Raising a lower bound with dressed operators: one C–N π bond and two lone pairs of the molecule CN=CO

The molecule C₂H₅NO (SMILES CN=CO, with its heavy atoms numbered from the left). Bond lengths in Å: N–C3 1.25. We keep 6 electrons in 4 localized RHF/6-31G orbitals, and freeze the other 26. Filled in the mean field: 1 = p(O), 2 = sp(N), 3 = π(N–C3). Empty: 4 = π*(N–C3).

Let a_p and b_p remove an up and a down electron from orbital p, and E_pq = a_p†a_q + b_p†b_q. Then H = Σ h_pq E_pq + ½ Σ (pq|rs) (E_pq E_rs − δ_qr E_ps) is defined by these rounded integrals, with h_pq = h_qp and (pq|rs) = (qp|rs) = (rs|pq). Any others are set to zero. That can drop small repulsion integrals. With that and the rounding, this H is only a model of the active space. Energies are in millihartree.
h11 = −2234, h22 = −2623, h33 = −2456, h44 = −2092, h13 = −33, h14 = 49, h34 = −206
(11|11) = 729, (11|22) = 210, (11|33) = 267, (11|44) = 335, (22|22) = 742, (22|33) = 494, (22|44) = 456, (33|33) = 512, (33|44) = 497, (44|44) = 526
(12|12) = 2, (13|13) = 8, (14|14) = 43, (23|23) = 40, (24|24) = 35, (34|34) = 150
(11|13) = 8, (11|14) = 111, (11|34) = −59, (22|13) = −29, (22|14) = −50, (22|34) = 152, (33|13) = −7, (33|14) = −50, (33|34) = 53, (44|13) = 4, (44|14) = −39
(12|23) = −7, (12|24) = −7, (13|14) = −2, (13|34) = −31, (14|34) = −9, (23|24) = 34

E₀ is the lowest energy of this finite-basis H for 6 electrons with total spin 0. ⟨H⟩ is linear in the moments γ_pq = ⟨E_pq⟩ and Γ(pq|rs) = ⟨E_pq E_rs⟩ − δ_qr γ_ps, the spin-free one- and two-electron reduced density matrices (RDMs). As H is real, we can take the state to be real, with γ_pq = γ_qp and Γ(pq|rs) = Γ(rs|pq) = Γ(qp|sr). Minimizing ⟨H⟩ over all values of the moments that meet a chosen set of necessary conditions is a semidefinite program, and gives a lower bound (the variational 2-RDM method, or bootstrap).

Our operators are the excitations E_pq, the triplet excitations M_pq = √6 b_p†a_q, the singlet pairs S_pq = b_q a_p + b_p a_q, the triplet pairs T_pq = √6 a_q a_p, the hole pairs S† and T†, and c_p = √2 a_p and c†. The square roots only clear fractions. Averaging a state over all directions of its spin leaves γ and Γ unchanged, so we always do so, for trial states too. Then γ and Γ determine the averages of our operators' products. Normal ordering gives
⟨E_pq†E_rs⟩ = δ_pr γ_qs + Γ(qp|rs)
⟨M_pq†M_rs⟩ = 3δ_pr γ_qs − Γ(qp|rs) − 2Γ(qs|rp)
⟨S_pq†S_rs⟩ = Γ(pr|qs) + Γ(ps|qr)
⟨T_pq†T_rs⟩ = Γ(pr|qs) − Γ(ps|qr)
For holes, add 2δ_pq w_rs + 2δ_rs w_pq − δ_ps w_rq − δ_rq w_ps to each Γ(pq|rs), where w = δ − γ.

The N-representability conditions that we impose are:
- Sum rules, two for the number of electrons and one for the total spin: Σ γ_pp = 6, Σ_r Γ(pq|rr) = 5γ_pq and Σ_r Γ(pr|rq) = −γ_pq.
- Box bounds: 0 ≤ γ_pp ≤ 2, 0 ≤ Γ(pp|qq) ≤ 4, and any other γ is within ±1 and Γ within ±2.
- ⟨A†A⟩ ≥ 0 for each single operator A above.
- The square O†O has ⟨O†O⟩ ≥ 0 for every real combination O of the operators in a chosen basis, so that their moment matrix ⟨A†B⟩ is positive semidefinite. It has a block for each type of operator, and the constant 1 counts as type E. Complete blocks give the P (S, T), Q (S†, T†) and G (E, M) conditions. With only two holes, Q alone would already be exact.

This H is small enough to diagonalize, so we do that first. To make a trial state, we take the main kets of the exact lowest state, and optimize and round their amplitudes. This trial state, which we don't normalize, gives an upper bound. In its kets, pq creates the singlet pair a_p†b_q† + a_q†b_p†, and pp creates a_p†b_p†.
ψ = 200|11 22 33⟩ − 37|11 22 44⟩ − 5|11 33 44⟩ − 5|13 22 44⟩ − 5|22 33 44⟩ − 4|11 22 34⟩
Its energy is U ≈ −8889.323, and its correlation energy, counted from its first ket, is 30. The orbitals hold 2.00, 2.00, 1.93 and 0.07 electrons. By the gap we mean U minus the lower bound, and by a gain or loss a rise or fall of the lower bound. We also solve with complete blocks beforehand, and use that bound and E₀ to judge our progress and decide when to stop.

We start with these operators in the basis:
Complete blocks: S, T
The bound is then −9835.

The solver's cost grows with the size of the moment matrix, so here we add dressed operators: fixed combinations of up to 8 terms, each of which takes only one row. To find candidates, we take the matrix that each block would have if it were complete, as 1 − θ times its value at the minimizer plus θ times its value in ψ. We search it for small submatrices with a negative eigenvalue, and round the lowest eigenvectors of the most promising. There are three ways to use each: imposing only its own square, adding it to the basis as one operator, so that it can mix with the others in its block, and adding each of its terms separately. Each way includes the one before. At each step we try each candidate as one operator, and keep the one that gains most. Afterwards we compare the three ways for the winner and a random sample of the others. Choices are made before rounding, and ties or very near ties are broken arbitrarily. Gains, losses and computed bounds follow from the rounded gaps, so a very small gain or loss shows as zero. Moments, matrix entries, weights and other diagnostics are each rounded from unrounded values, so they can disagree in the last digits, or show as zero when small. Numbers are computed in floating point unless they are called proved. Proved bounds are rounded outwards, and the windows between them come from the printed numbers, as do percentages. By the minimizer we mean the optimal moments, taken near their analytic centre if they aren't unique.

The dual solution is a certificate: it writes ⟨H⟩ as the bound plus nonnegative terms, such as weighted squares. A term's slack is its value in ψ, so the slacks add up to the gap and show where the bound, or ψ, falls short. In a tight certificate, an operator's square can therefore have a large weight only if the operator nearly annihilates ψ. A certificate's split into squares isn't unique, so squares that we quote in different places can come from different splits.

Step 1. The gap is 946. We try 16 candidates, and show 5.
Slack in each block or other part of the certificate, leaving out any that rounds to zero: box bounds 281, single operators 1, S 435, T 229.
Terms with most slack, taking at most one from each block: 129(2 − Γ(11|34)) has 265; the square of T24 + 0.69 T23 + 0.14 T12 with weight 57 has 170.
The off-diagonal moments that lower the minimizer's energy most, relative to ψ, are Γ(22|34) = −1.56 (−0.06 in ψ; coefficient 304 in ⟨H⟩, counting every term with this moment), Γ(11|34) = 2 (−0.06 in ψ; coefficient −118 in ⟨H⟩), Γ(11|14) = −0.83 (0.00 in ψ; coefficient 222 in ⟨H⟩) and Γ(14|33) = 1.57 (0.00 in ψ; coefficient −100 in ⟨H⟩).
The minimizer has Γ(11|34) = 2 (−0.06 in ψ; coefficient −118 in ⟨H⟩), Γ(22|34) = −1.56 (−0.06 in ψ; coefficient 304 in ⟨H⟩), γ11 = 1.97, γ22 = 1.64, γ44 = 0.74, Γ(11|11) = 1.94, Γ(11|22) = 3.21, Γ(22|22) = 1.27 and Γ(34|43) = −0.39. For O = E34 − 0.7 E11 + 0.7 E22,
⟨O†O⟩ = [γ44 + Γ(34|43)] + 0.49[γ11 + Γ(11|11)] + 0.49[γ22 + Γ(22|22)] − 1.4Γ(11|34) + 1.4Γ(22|34) − 0.98Γ(11|22) = 0.35 + 1.92 + 1.43 − 2.80 − 2.18 − 3.15 = −4.43, against 0.07 in ψ.
θ | O | ⟨O†O⟩ | in ψ | gain from its square | as one operator | as separate terms
0 | E12 + E32 + 0.8 E23 | −7.1 | 0.06 | 47 | 47 | 57
0 | E34 − 0.7 E11 + 0.7 E22 | −4.4 | 0.07 | 421 | 421 | 435
0 | M13 − 0.8 M11 + 0.7 M14 + 0.6 M33 + 0.3 M43 | −16 | 0.5 | 194 | 194 | 323
0 | S22† + 0.9 S33† | −4.2 | 0.14 | 20 | 20 | 23
0 | T23† + T24† | −5.3 | 0 | 331 | 331 | 331
We keep E34 − 0.7 E11 + 0.7 E22. To see why E11 and E22 go together, note that E11|11 22 33⟩ = E22|11 22 33⟩. So this ket of ψ is annihilated by E11 − E22. Its square averages to 0.006 in ψ, against 4.0 for E11 alone.

If a square averages to −v at the minimizer, forcing it up to zero should raise the bound by about kv²/2, where k is its stiffness. A new operator often gains more than that, since it allows other squares too. One extra solve gives the stiffness of every square: 1/k = gᵀ(∇²Φ)⁻¹g, where g is the gradient of that average with respect to the independent moments, and Φ = −μ Σ log det is the interior-point solver's barrier, summed over the blocks and scalar inequalities, at the central path's point with μ = gap/200. These estimates can be a poor guide, so we leave them out at steps where box bounds account for much of the gap.

Step 2. The gap is 525. We try 17 candidates, and show 5.
Slack by part: box bounds 66, single operators 1, E 8, S 400, T 50.
Terms with most slack: the square of S13 − 0.91 S34 − 0.51 S14 − 0.43 S33 + … with weight 48 has 138; 33(2 − Γ(13|22)) has 66.
Off the diagonal, the energy is lowered most by γ34 = 0.68 (−0.03 in ψ; coefficient −412 in ⟨H⟩), Γ(11|34) = 1.68 (−0.06 in ψ; coefficient −118 in ⟨H⟩), Γ(11|14) = −0.87 (0.00 in ψ; coefficient 222 in ⟨H⟩) and Γ(14|22) = 1.72 (0.00 in ψ; coefficient −100 in ⟨H⟩).
The minimizer has Γ(13|22) = 2 (0.02 in ψ; coefficient −58 in ⟨H⟩) and Γ(14|22) = 1.72 (0.00 in ψ; coefficient −100 in ⟨H⟩). For A = E14, B = E22, C = E31 and D = E11,
⟨A†A⟩ = γ44 + Γ(14|41) = 0
⟨A†B⟩ = Γ(14|22) = 1.72, ⟨B†B⟩ = γ22 + Γ(22|22) = 3.32
⟨A†C⟩ = Γ(13|14) = −0.83, ⟨B†C⟩ = Γ(13|22) = 2, ⟨C†C⟩ = γ11 + Γ(13|31) = 0.47
⟨A†D⟩ = γ14 + Γ(11|14) = −0.63, ⟨B†D⟩ = Γ(11|22) = 3.35, ⟨C†D⟩ = Γ(11|13) = −0.79, ⟨D†D⟩ = γ11 + Γ(11|11) = 4
So O = A − B + C + 0.7D has ⟨O†O⟩ = −10, against 0.4 in ψ.
θ | O | ⟨O†O⟩ | in ψ | k | kv²/2 | gain from its square | as one operator | as separate terms
0 | E22 − 0.8 E14 − 0.8 E31 − 0.7 E13 − 0.7 E41 − 0.6 E11 | −16 | 1.6 | 3.2 | 410 | 186 | 193 | 280
0 | E14 − E22 + E31 + 0.7 E11 | −10 | 0.4 | 12 | 600 | 198 | 213 | 239
0 | M12 − 0.9 M23 + 0.9 M32 | −15 | 0.2 | 1.3 | 146 | 53 | 53 | 89
0 | T12† + T24† | −3.9 | 0 | 8.3 | 63 | 25 | 25 | 25
0 | c1† + 0.6 c3† | −0.40 | 0.015 | 330 | 26 | 22 | 22 | 29
We keep E14 − E22 + E31 + 0.7 E11. Since E31 puts an electron into the nearly full π(N–C3), it nearly annihilates ψ, and its square averages to only 0.069 there.

Step 3. The gap is 312. We try 13 candidates, and show 6.
Terms with most slack: the square of S14 + 0.55 S11 − 0.25 S13 + 0.17 S44 + … with weight 76 has 105.
Off the diagonal, the energy is lowered most by Γ(22|34) = −0.69 (−0.06 in ψ; coefficient 304 in ⟨H⟩), Γ(14|33) = 1.70 (0.00 in ψ; coefficient −100 in ⟨H⟩) and Γ(11|14) = −0.71 (0.00 in ψ; coefficient 222 in ⟨H⟩).
The minimizer has Γ(11|14) = −0.71 (0.00 in ψ; coefficient 222 in ⟨H⟩), Γ(11|44) = 1.07 (0.14 in ψ), γ11 = 2, γ14 = 0.14, γ44 = 0.54, Γ(11|11) = 2 and Γ(14|41) = −0.54. For O = M11 − M14,
⟨O†O⟩ = [3γ11 − 3Γ(11|11)] + [3γ44 − 2Γ(11|44) − Γ(14|41)] − 2[3γ14 − 3Γ(11|14)] = 0.00 + 0.02 − 5.10 = −5.08, against 0.01 in ψ.
θ | O | ⟨O†O⟩ | in ψ | k | kv²/2 | gain from its square | as one operator | as separate terms
0 | E12 + 0.9 E32 + 0.8 E21 | −7.3 | 0.04 | 1.7 | 45 | 33 | 33 | 37
0 | M12 − 0.9 M21 | −7.9 | 0.02 | 0.44 | 14 | 9 | 9 | 11
0 | M11 − M14 | −5.1 | 0.01 | 6.5 | 85 | 78 | 78 | 78
0 | S11† + S14† | −3.4 | <0.01 | 18 | 104 | 105 | 105 | 106
0 | S22† + 0.9 S33† + 0.7 S13† | −7.7 | 0.12 | 3.4 | 101 | 36 | 36 | 43
0 | T12† − 0.7 T24† + 0.6 T23† | −4.3 | 0 | 3.5 | 32 | 26 | 26 | 26
We keep S11† + S14†. Since S14† puts an electron into the nearly full p(O), it nearly annihilates ψ, and its square averages to about 0 there.

Step 4. The gap is 206.5. We try 15 candidates, and show 6.
Slack by part: box bounds 43, single operators 1, E 17, S 136, T 10.
The minimizer has Γ(12|23) = −2 (−0.01 in ψ; coefficient −14 in ⟨H⟩) and Γ(13|22) = 2 (0.02 in ψ; coefficient −58 in ⟨H⟩). For A = T12†, B = T23† and C = T24†,
⟨A†A⟩ = 6 − 3γ11 − 3γ22 + Γ(11|22) − Γ(12|21) = 0
⟨A†B⟩ = 3γ13 + Γ(12|23) − Γ(13|22) = −1.90, ⟨B†B⟩ = 6 − 3γ22 − 3γ33 + Γ(22|33) − Γ(23|32) = 0
⟨A†C⟩ = 3γ14 + Γ(12|24) − Γ(14|22) = 1.16, ⟨B†C⟩ = −3γ34 + Γ(22|34) − Γ(23|42) = 0.38, ⟨C†C⟩ = 6 − 3γ22 − 3γ44 + Γ(22|44) − Γ(24|42) = 0
So O = A + 0.9B − 0.6C has ⟨O†O⟩ = −5.2, against 0 in ψ.
θ | O | ⟨O†O⟩ | in ψ | k | kv²/2 | gain from its square | as one operator | as separate terms
0 | E32 + 0.8 E12 + 0.8 E23 | −6.6 | 0.07 | 1.4 | 30 | 24.9 | 24.9 | 31.1
0.7 | E12 + E32 + 0.9 E23 + 0.8 E21 | −13 | 0.1 | 0.34 | 29 | 10.0 | 10.0 | 48.4
0.7 | M32 + 0.9 M12 − 0.9 M23 − 0.8 M21 | −25 | 0.2 | 0.14 | 44 | 11.7 | 11.7 | 72.5
0.7 | M23 − 0.9 M32 | −9.4 | 0.22 | 0.50 | 22 | 18.7 | 18.7 | 18.7
0.7 | S22† + 0.9 S33† + 0.3 S13† | −7.2 | 0.13 | 1.0 | 26 | 20.2 | 20.4 | 32.1
0 | T12† + 0.9 T23† − 0.6 T24† | −5.2 | 0 | 6.7 | 91 | 50.6 | 50.6 | 50.9
We keep T12† + 0.9 T23† − 0.6 T24†.

Step 5. The gap is 155.9. We try 13 candidates, and show 6.
Terms with most slack: the square of S44 + 0.91 S33 − 0.7 S14 + 0.58 S22 + … with weight 24 has 77.
The minimizer has Γ(12|12) = −1.73 (0.00 in ψ; coefficient 2 in ⟨H⟩), γ11 = 2, γ22 = 1.64, Γ(11|22) = 3.28 and Γ(12|21) = −1.64. For O = M12 − 0.9 M21,
⟨O†O⟩ = [3γ22 − 2Γ(11|22) − Γ(12|21)] + 0.81[3γ11 − 2Γ(11|22) − Γ(12|21)] + 5.4Γ(12|12) = 0.00 + 0.87 − 9.34 = −8.47, against 0.02 in ψ.
θ | O | ⟨O†O⟩ | in ψ | k | kv²/2 | gain from its square | as one operator | as separate terms
0 | E12 + 0.9 E21 | −2.8 | 0.01 | 3.3 | 13 | 6.6 | 6.6 | 7.3
0.7 | E12 + E21 − 0.7 E23 − 0.7 E32 | −6.3 | 0.07 | 0.37 | 7.3 | 4.1 | 4.1 | 15.2
0 | M12 − 0.9 M21 | −8.5 | 0.02 | 0.37 | 13 | 6.6 | 6.6 | 7.3
0 | M12 − 0.8 M21 + 0.7 M32 − 0.6 M23 | −15 | 0.1 | 0.25 | 28 | 9.5 | 9.5 | 32.7
0 | M12 + M32 | −5.5 | 0.15 | 3.7 | 56 | 13.9 | 13.9 | 14.6
0 | c1† + 0.9 c3† | −0.54 | 0.039 | 27 | 3.9 | 2.4 | 2.4 | 3.0
We keep M12 + M32.

Step 6. The gap is 142.0. We try 16 candidates, and show 6.
Off the diagonal, the energy is lowered most by γ34 = 0.21 (−0.03 in ψ; coefficient −412 in ⟨H⟩), Γ(11|34) = 0.56 (−0.06 in ψ; coefficient −118 in ⟨H⟩) and Γ(34|34) = −0.82 (−0.36 in ψ; coefficient 150 in ⟨H⟩).
The minimizer has Γ(13|13) = 1.74 (0.01 in ψ; coefficient 8 in ⟨H⟩), γ11 = 2, γ33 = 1.92 and Γ(13|31) = −1.92. For O = E13 − E31,
⟨O†O⟩ = [γ33 + Γ(13|31)] + [γ11 + Γ(13|31)] − 2Γ(13|13) = 0.00 + 0.08 − 3.48 = −3.40, against 0.05 in ψ.
θ | O | ⟨O†O⟩ | in ψ | k | kv²/2 | gain from its square | as one operator | as separate terms
0 | E13 − E31 | −3.4 | 0.05 | 2.9 | 17 | 7.6 | 10.6 | 21.3
0.7 | E12 + 0.8 E21 + 0.8 E32 + 0.7 E23 | −6.8 | 0.04 | 0.61 | 14 | 9.1 | 9.1 | 20.6
0 | M13 + 0.9 M31 + 0.5 M33 − 0.4 M22 | −14 | 0.1 | 0.32 | 31 | 8.4 | 8.4 | 15.1
0.7 | S11† − 0.9 S33† | −6.1 | 0.08 | 0.90 | 17 | 7.6 | 10.2 | 14.9
0 | T12† + T24† | −1.0 | 0 | 6.7 | 3.4 | 3.2 | 16.7 | 16.7
0 | c1† + 0.9 c3† | −0.66 | 0.039 | 29 | 6.3 | 4.9 | 4.9 | 6.1
We keep T12† + T24†.

Step 7. The gap is 125.3. We try 15 candidates, and show 6.
The minimizer has Γ(23|23) = −1.74 (0.01 in ψ; coefficient 40 in ⟨H⟩), γ22 = 1.76, γ33 = 1.95 and Γ(23|32) = −1.70. For O = E32 + 0.9 E23,
⟨O†O⟩ = [γ22 + Γ(23|32)] + 0.81[γ33 + Γ(23|32)] + 1.8Γ(23|23) = 0.06 + 0.20 − 3.13 = −2.87, against 0.08 in ψ.
θ | O | ⟨O†O⟩ | in ψ | k | kv²/2 | gain from its square | as one operator | as separate terms
0 | E32 + 0.9 E23 | −2.9 | 0.08 | 3.3 | 14 | 12.4 | 12.4 | 12.4
0.7 | E23 + E32 | −3.2 | 0.09 | 2.7 | 14 | 12.4 | 12.4 | 12.4
0 | E13 − 0.9 E34 | −0.85 | 0.059 | 66 | 24 | 14.5 | 22.3 | 24.6
0 | M32 − 0.9 M23 | −8.7 | 0.25 | 0.37 | 14 | 12.4 | 16.7 | 22.5
0 | S14† − 0.9 S33† | −1.7 | 0.11 | 28 | 40 | 14.5 | 24.1 | 25.3
0 | c1† + 0.9 c3† | −0.42 | 0.039 | 220 | 19 | 8.4 | 8.4 | 11.2
We keep S14† − 0.9 S33†.

Step 8. The gap is 101.2. We try 6 candidates, and show 5.
Slack by part: E 12, M 1, S 85, S† 2, T 1.
Terms with most slack: the square of S44 + 0.83 S33 + 0.68 S34 + 0.64 S22 + … with weight 22 has 69.
Off the diagonal, the energy is lowered most by Γ(23|23) = −1.79 (0.01 in ψ; coefficient 40 in ⟨H⟩), γ34 = 0.13 (−0.03 in ψ; coefficient −412 in ⟨H⟩) and Γ(11|34) = 0.28 (−0.06 in ψ; coefficient −118 in ⟨H⟩).
The minimizer has Γ(23|23) = −1.79 (0.01 in ψ; coefficient 40 in ⟨H⟩), γ22 = 1.90, γ33 = 1.92 and Γ(23|32) = −1.82. For O = E23 + E32,
⟨O†O⟩ = [γ33 + Γ(23|32)] + [γ22 + Γ(23|32)] + 2Γ(23|23) = 0.10 + 0.08 − 3.58 = −3.40, against 0.09 in ψ.
θ | O | ⟨O†O⟩ | in ψ | k | kv²/2 | gain from its square | as one operator | as separate terms
0 | E23 + E32 | −3.4 | 0.09 | 4.6 | 27 | 18.4 | 18.4 | 18.4
0 | M23 − M32 | −10 | 0.3 | 0.51 | 26 | 18.4 | 18.5 | 21.4
0 | S22† + S33† | −6.8 | 0.17 | 1.2 | 28 | 18.4 | 28.9 | 32.3
0 | S34† + 0.8 S22† | −0.76 | 0 | 28 | 8.1 | 6.7 | 34.6 | 41.8
0 | c1† + 0.8 c3† | −0.17 | 0.030 | 260 | 3.8 | 2.8 | 2.8 | 3.6
We keep S34† + 0.8 S22†.

Step 9. The gap is 66.6. We try 12 candidates, and show 6.
Terms with most slack: the square of S44 + 0.45 S33 + 0.23 S14 + 0.22 S22 + … with weight 57 has 31; the square of E34 + 0.81 E22 − 0.78 E11 − 0.11 E14 + … with weight 137 has 10.
The minimizer has Γ(22|34) = −0.52 (−0.06 in ψ; coefficient 304 in ⟨H⟩), γ22 = 1.90 (2.00 in ψ), Γ(23|42) = −0.06 (0.03 in ψ; coefficient 68 in ⟨H⟩), γ44 = 0.30, Γ(22|22) = 1.90, Γ(33|44) = 0.21 and Γ(34|43) = −0.10. For O = M22 − 0.6 M34,
⟨O†O⟩ = [3γ22 − 3Γ(22|22)] + 0.36[3γ44 − 2Γ(33|44) − Γ(34|43)] + 1.2[Γ(22|34) + 2Γ(23|42)] = 0.00 + 0.21 − 0.77 = −0.56, against 0.073 in ψ.
θ | O | ⟨O†O⟩ | in ψ | k | kv²/2 | gain from its square | as one operator | as separate terms
0 | E21 − 0.9 E32 − 0.6 E12 | −2.7 | 0.05 | 5.2 | 19 | 9.4 | 9.4 | 15.1
0 | M22 − 0.6 M34 | −0.56 | 0.073 | 140 | 22 | 10.5 | 10.5 | 12.0
0 | S23† + S24† | −0.85 | 0 | 98 | 35 | 16.1 | 16.1 | 16.1
0 | S13† − S22† − 0.4 S33† | −5.3 | 0.06 | 1.3 | 18 | 7.1 | 9.9 | 40.5
0 | S13† − S22† | −4.4 | 0.01 | 1.1 | 11 | 4.4 | 7.4 | 18.0
0.7 | S22† − 0.9 S13† − 0.4 S11† | −4.8 | 0.01 | 1.5 | 17 | 7.3 | 10.1 | 40.5
We keep S23† + S24†.

Step 10. The gap is 50.5. We try 10 candidates, and show 5.
The minimizer has Γ(12|32) = 1.27 (0.00 in ψ; coefficient −14 in ⟨H⟩), γ11 = 2, γ22 = 1.90, Γ(11|22) = 3.81, Γ(12|21) = −1.90, Γ(22|33) = 3.46 and Γ(23|32) = −1.73. For O = M21 + M32,
⟨O†O⟩ = [3γ11 − 2Γ(11|22) − Γ(12|21)] + [3γ22 − 2Γ(22|33) − Γ(23|32)] − 6Γ(12|32) = 0.28 + 0.51 − 7.62 = −6.83, against 0.21 in ψ.
θ | O | ⟨O†O⟩ | in ψ | k | kv²/2 | gain from its square | as one operator | as separate terms
0 | E12 − E23 + 0.9 E32 − 0.7 E21 | −5.0 | 0.03 | 0.94 | 12 | 5.1 | 5.1 | 12.2
0.7 | E12 − E23 + 0.8 E32 − 0.7 E21 | −4.7 | 0.02 | 1.1 | 12 | 5.2 | 5.2 | 12.2
0 | M12 + M23 + 0.3 M32 | −8.1 | <0.01 | 0.22 | 7.2 | 3.4 | 3.4 | 6.7
0 | M21 + M32 | −6.8 | 0.21 | 0.33 | 7.6 | 3.0 | 6.2 | 9.8
0 | S13† − S22† | −4.9 | 0.01 | 0.74 | 8.9 | 3.5 | 6.9 | 15.6
We keep S13† − S22†.

Step 11. The gap is 43.6. We try 17 candidates, and show 5.
Off the diagonal, the energy is lowered most by Γ(34|34) = −0.63 (−0.36 in ψ; coefficient 150 in ⟨H⟩), Γ(11|34) = 0.28 (−0.06 in ψ; coefficient −118 in ⟨H⟩), γ34 = 0.06 (−0.03 in ψ; coefficient −412 in ⟨H⟩) and Γ(11|14) = −0.15 (0.00 in ψ; coefficient 222 in ⟨H⟩).
The minimizer has Γ(12|42) = −0.41 (0.00 in ψ; coefficient −14 in ⟨H⟩), γ11 = 2, γ22 = 1.90, γ44 = 0.25, Γ(11|44) = 0.50, Γ(14|41) = −0.25 and Γ(22|22) = 1.90. For O = S14† + 0.9 S22†,
⟨O†O⟩ = [2 − γ11 − γ44 + Γ(11|44) + Γ(14|41)] + 0.81[4 − 4γ22 + 2Γ(22|22)] + 3.6Γ(12|42) = 0.00 + 0.16 − 1.48 = −1.32, against less than 0.01 in ψ.
θ | O | ⟨O†O⟩ | in ψ | k | kv²/2 | gain from its square | as one operator | as separate terms
0 | M13 + M33 − 0.6 M11 + 0.6 M14 + 0.5 M31 | −6.0 | 0.07 | 0.33 | 5.9 | 5.0 | 5.0 | 16.0
0 | M13 + M14 | −1.0 | 0.01 | 15 | 7.5 | 6.8 | 6.8 | 6.8
0 | S13† + 0.9 S11† − 0.9 S22† − 0.8 S14† − 0.8 S34† − 0.7 S33† | −6.0 | 0.07 | 1.7 | 31 | 9.5 | 21.4 | 26.0
0 | S14† + 0.9 S22† | −1.3 | <0.01 | 6.7 | 5.7 | 3.6 | 8.2 | 26.0
0.7 | S11† + S13† − 0.9 S22† − 0.8 S14† − 0.8 S34† − 0.6 S33† | −6.0 | 0.05 | 1.7 | 31 | 9.7 | 21.5 | 26.0
We keep S11† + S13† − 0.9 S22† − 0.8 S14† − 0.8 S34† − 0.6 S33†.

Step 12. The gap is 22.14. We try 15 candidates, and show 6.
Terms with most slack: the square of S44 + 0.3 S33 + 0.08 S11 + 0.07 S22 + … with weight 124 has 9; the square of E34 + 0.77 E22 − 0.75 E11 − 0.07 E14 + … with weight 113 has 8.
The minimizer has Γ(13|34) = 0.24 (0.00 in ψ; coefficient −62 in ⟨H⟩) and Γ(11|33) = 3.62 (3.86 in ψ). For A = S13†, B = S34†, C = S22† and D = S14†,
⟨A†A⟩ = 2 − γ11 − γ33 + Γ(11|33) + Γ(13|31) = 0
⟨A†B⟩ = −γ14 + Γ(13|34) + Γ(14|33) = 0.32, ⟨B†B⟩ = 2 − γ33 − γ44 + Γ(33|44) + Γ(34|43) = 0
⟨A†C⟩ = 2Γ(12|32) = −0.16, ⟨B†C⟩ = 2Γ(23|24) = 0.02, ⟨C†C⟩ = 4 − 4γ22 + 2Γ(22|22) = 0.06
⟨A†D⟩ = −γ34 + Γ(11|34) + Γ(13|41) = 0.04, ⟨B†D⟩ = −γ13 + Γ(13|44) + Γ(14|43) = −0.06, ⟨C†D⟩ = 2Γ(12|42) = 0.08, ⟨D†D⟩ = 2 − γ11 − γ44 + Γ(11|44) + Γ(14|41) = 0.05
So O = A − 0.9B + 0.5C − 0.3D has ⟨O†O⟩ = −0.81, against less than 0.001 in ψ.
θ | O | ⟨O†O⟩ | in ψ | k | kv²/2 | gain from its square | as one operator | as separate terms
0 | E34 + 0.7 E14 + 0.6 E22 − 0.5 E11 − 0.5 E31 + 0.3 E43 | −0.63 | 0.070 | 28 | 5.6 | 6.21 | 12.78 | 17.00
0.7 | E14 + 0.6 E22 − 0.6 E33 − 0.4 E44 | −0.28 | 0.010 | 21 | 0.82 | 0.80 | 4.78 | 8.69
0 | E34 + 0.9 E14 + 0.7 E22 − 0.5 E11 + 0.3 E43 | −0.55 | 0.17 | 24 | 3.6 | 3.32 | 10.05 | 17.00
0 | S13† − 0.9 S34† + 0.5 S22† − 0.3 S14† | −0.81 | <0.001 | 4.5 | 1.5 | 2.03 | 4.54 | 4.54
0 | S13† − S34† | −0.64 | <0.001 | 8.6 | 1.8 | 3.37 | 4.54 | 4.54
0 | T23† + T24† | −0.25 | 0 | 130 | 4.1 | 5.84 | 5.84 | 5.84
We keep E34 + 0.7 E14 + 0.6 E22 − 0.5 E11 − 0.5 E31 + 0.3 E43. Note that E34|11 22 44⟩ = E43|11 22 33⟩. These kets have amplitudes −37 and 200 in ψ, so they cancel in E34 + 0.18 E43. Its square averages to 0.0028 in ψ, against 0.069 for E34 alone.

Step 13. The gap is 9.36. We try 14 candidates, and show 4.
Terms with most slack: the square of S44 − 0.47 S34 + 0.23 S33 + 0.13 S14 + … with weight 118 has 4.0; the square of E34 + 0.72 E22 − 0.67 E11 − 0.24 E31 + … with weight 109 has 2.1; the square of S11† + 0.76 S34† + 0.7 S22† + 0.61 S33† + … with weight 17 has 1.2.
The minimizer has Γ(23|23) = −0.086 (0.01 in ψ; coefficient 40 in ⟨H⟩), γ22 = 1.984, γ33 = 1.898, γ44 = 0.12, Γ(22|22) = 1.97, Γ(24|24) = −0.10, Γ(33|33) = 1.88, Γ(34|34) = −0.42 and Γ(44|44) = 0.12. For O = S22† + S33† + 0.3 S44†,
⟨O†O⟩ = [4 − 4γ22 + 2Γ(22|22)] + [4 − 4γ33 + 2Γ(33|33)] + 0.09[4 − 4γ44 + 2Γ(44|44)] + 4Γ(23|23) + 1.2Γ(24|24) + 1.2Γ(34|34) = 0.00 + 0.17 + 0.34 − 0.34 − 0.12 − 0.50 = −0.45, against 0.031 in ψ.
θ | O | ⟨O†O⟩ | in ψ | k | kv²/2 | gain from its square | as one operator | as separate terms
0 | E14 + 0.7 E13 − 0.1 E22 | −0.084 | 0.042 | 640 | 2.3 | 1.66 | 2.37 | 4.16
0 | M13 − 0.9 M33 | −0.36 | 0.015 | 15 | 1.0 | 0.93 | 0.93 | 1.18
0 | S22† + S33† + 0.3 S44† | −0.45 | 0.031 | 17 | 1.7 | 2.22 | 5.32 | 6.99
0.7 | S33† + 0.9 S22† + 0.4 S13† + 0.4 S14† + 0.2 S44† | −0.55 | <0.001 | 12 | 1.8 | 2.20 | 4.62 | 6.99
We keep S22† + S33† + 0.3 S44†. Note that S33†|11 22 44⟩ = S44†|11 22 33⟩. These kets have amplitudes −37 and 200 in ψ, so they cancel in S33† + 0.18 S44†. Its square averages to 0.0001 in ψ, against 0.13 for S33† alone.

Step 14. The gap is 4.04. We try 13 candidates, and show 6.
Terms with most slack: the square of S44 + 0.22 S33 + 0.14 S14 + 0.06 S34 + … with weight 124 has 1.3; the square of E34 + 0.66 E22 − 0.62 E11 + 0.28 E14 + … with weight 115 has 1.3; the square of S14† + 0.59 S11† + 0.28 S22† − 0.09 S13† + … with weight 113 has 0.41.
The minimizer has Γ(12|12) = 0.024 (0.001 in ψ; coefficient 2 in ⟨H⟩). For A = S11† and B = S22†,
⟨A†A⟩ = 4 − 4γ11 + 2Γ(11|11) = 0
⟨A†B⟩ = 2Γ(12|12) = 0.049, ⟨B†B⟩ = 4 − 4γ22 + 2Γ(22|22) = 0
So O = A − B has ⟨O†O⟩ = −0.10, against 0 in ψ.
θ | O | ⟨O†O⟩ | in ψ | k | kv²/2 | gain from its square | as one operator | as separate terms
0 | E14 − E34 + 0.6 E13 + 0.4 E11 − 0.4 E22 − 0.2 E43 + 0.1 E41 | −0.15 | 0.008 | 120 | 1.4 | 1.49 | 1.81 | 2.36
0.7 | E21 − 0.9 E12 − 0.7 E23 | −0.070 | 0.0001 | 360 | 0.88 | 1.07 | 1.07 | 1.56
0 | M13 − 0.9 M33 + 0.4 M11 + 0.3 M22 | −0.22 | 0.021 | 14 | 0.34 | 0.38 | 0.38 | 0.63
0.7 | M13 − M33 + 0.4 M22 + 0.2 M31 + 0.1 M34 | −0.24 | 0.001 | 8.0 | 0.23 | 0.26 | 0.26 | 1.19
0 | M23 − M24 | −0.047 | 0.0072 | 470 | 0.52 | 0.25 | 0.37 | 0.37
0 | S11† − S22† | −0.10 | 0 | 91 | 0.46 | 0.70 | 1.67 | 1.67
We keep E14 − E34 + 0.6 E13 + 0.4 E11 − 0.4 E22 − 0.2 E43 + 0.1 E41.

Step 15. The gap is 2.228. We try 10 candidates, and show 6.
Slack by part: single operators 0.39, E 0.32, S 1.36, S† 0.16.
Terms with most slack: the square of S44 + 0.19 S33 + 0.1 S14 + 0.06 S11 + … with weight 128 has 1.0; the square of S11† with weight 103 has 0.25; the square of E34 + 0.52 E22 − 0.5 E11 + 0.18 E43 + … with weight 131 has 0.23.
The minimizer has γ34 = −0.043 (−0.031 in ψ; coefficient −412 in ⟨H⟩) and γ44 = 0.087 (0.072 in ψ). For A = T13† and B = T14†,
⟨A†A⟩ = 6 − 3γ11 − 3γ33 + Γ(11|33) − Γ(13|31) = 0
⟨A†B⟩ = −3γ34 + Γ(11|34) − Γ(13|41) = 0.0040, ⟨B†B⟩ = 6 − 3γ11 − 3γ44 + Γ(11|44) − Γ(14|41) = 0
So O = A − B has ⟨O†O⟩ = −0.0080, against 0 in ψ.
θ | O | ⟨O†O⟩ | in ψ | k | kv²/2 | gain from its square | as one operator | as separate terms
0 | E12 − E21 + 0.5 E23 | −0.029 | 0.0003 | 1100 | 0.46 | 0.591 | 0.591 | 0.925
0 | E21 − 0.9 E12 | −0.020 | 0.0010 | 2600 | 0.52 | 0.900 | 0.900 | 0.907
0 | M21 + 0.9 M12 | −0.059 | 0.0030 | 300 | 0.52 | 1.113 | 1.205 | 1.348
0 | S11† − S22† | −0.052 | 0 | 460 | 0.62 | 1.203 | 1.704 | 1.704
0 | S11† + 0.06 S44† | −0.015 | 0.0047 | 5200 | 0.59 | 0.586 | 1.704 | 1.704
0 | T13† − T14† | −0.0080 | 0 | 1900 | 0.061 | 0.046 | 0.046 | 0.046
We keep S11† − S22†.

Step 16. The gap is 0.524. We try 12 candidates, and show 6.
Terms with most slack: the square of E34 + 0.5 E22 − 0.48 E11 + 0.22 E14 + … with weight 148 has 0.22; the square of S44 − 0.3 S34 + 0.18 S33 + 0.14 S14 + … with weight 95 has 0.17; the square of S11† + 0.99 S14† + 0.56 S22† − 0.39 S34† + … with weight 92 has 0.13.
The minimizer has Γ(14|22) = 0.014 (−0.002 in ψ; coefficient −100 in ⟨H⟩) and Γ(14|44) = −0.005 (−0.001 in ψ; coefficient −78 in ⟨H⟩). For A = M14, B = M22 and C = M44,
⟨A†A⟩ = 3γ44 − 2Γ(11|44) − Γ(14|41) = 0.007
⟨A†B⟩ = −2Γ(12|24) − Γ(14|22) = −0.011, ⟨B†B⟩ = 3γ22 − 3Γ(22|22) = 0
⟨A†C⟩ = −3Γ(14|44) = 0.015, ⟨B†C⟩ = −Γ(22|44) − 2Γ(24|42) = 0, ⟨C†C⟩ = 3γ44 − 3Γ(44|44) = 0.004
So O = A + 0.8B − 0.8C has ⟨O†O⟩ = −0.032, against 0.0041 in ψ.
θ | O | ⟨O†O⟩ | in ψ | k | kv²/2 | gain from its square | as one operator | as separate terms
0 | E24 − 0.8 E21 − 0.4 E23 + 0.03 E42 | −0.0064 | 0.0010 | 12000 | 0.25 | 0.183 | 0.183 | 0.241
0.7 | E24 − 0.6 E21 + 0.03 E42 | −0.0041 | 0.00048 | 29000 | 0.24 | 0.185 | 0.185 | 0.206
0.7 | M14 − 0.8 M44 + 0.7 M22 − 0.02 M41 | −0.032 | 0.0006 | 730 | 0.37 | 0.202 | 0.202 | 0.206
0 | M14 + 0.8 M22 − 0.8 M44 | −0.032 | 0.0041 | 590 | 0.30 | 0.179 | 0.179 | 0.202
0 | S12† − S24† | −0.014 | 0 | 3700 | 0.36 | 0.199 | 0.209 | 0.209
0 | T13† − T14† | −0.0051 | 0 | 22000 | 0.29 | 0.248 | 0.248 | 0.248
We keep T13† − T14†.

With 16 dressed operators, the bound is −8889.599 and the gap is 0.276. We stop here, because little is left to gain in this way. The operators' squares alone would leave a gap of 48.4, and their separate terms (24 operators) would leave 0.061.
For comparison, a greedy search with up to 16 plain operators picks these, with the gap after each: T13† and T14† → 615; T34† → 503; S11† and S14† → 355; S13† → 223.5; S33† → 152.7; S34† → 79.8; S22† → 38.0; S44† → 0.769; S12† and S23† → 0.308; S24† → 0.060.

Completing every block, which gives all of P, Q and G, would leave a gap of 0.060. Adding the T1 and T2 conditions as well, ⟨O†O + OO†⟩ ≥ 0 for every cubic O, would leave 0.060.

The sum-of-squares certificate for the conditions that we chose, rounded to rational numbers and verified in exact arithmetic, proves E₀ ≥ −8889.600. These are some of its main squares:
weight | operator | slack
157 | S34† + 0.47 S13† + 0.33 S22† + 0.29 S11† + … | 0.008
110 | S13† − 0.63 S34† + 0.52 S22† − 0.33 S11† + … | 0.007
95 | S14† − 0.64 S11† − 0.64 S13† + 0.58 S22† + … | 0.014
88 | S33† + 0.63 S22† − 0.44 S14† + 0.2 S44† + … | 0.0004
87 | S44 − 0.44 S34 + 0.17 S33 + 0.14 S14 + … | 0.129
56 | S13† − 0.98 S22† + 0.52 S33† − 0.51 S11† + … | 0.002
Note that S44|11 22 44⟩ = S33|11 22 33⟩. These kets have amplitudes −37 and 200 in ψ, so they cancel in S44 + 0.18 S33. Its square averages to 0.010 in ψ, against 0.14 for S44 alone.

With the trial state, we have proved −8889.600 ≤ E₀ ≤ −8889.323, a window of 0.277, or 0.92% of ψ's correlation energy. Our earlier diagonalization gave E₀ ≈ −8889.383, so the lower bound is off by 0.217 and the upper by 0.060.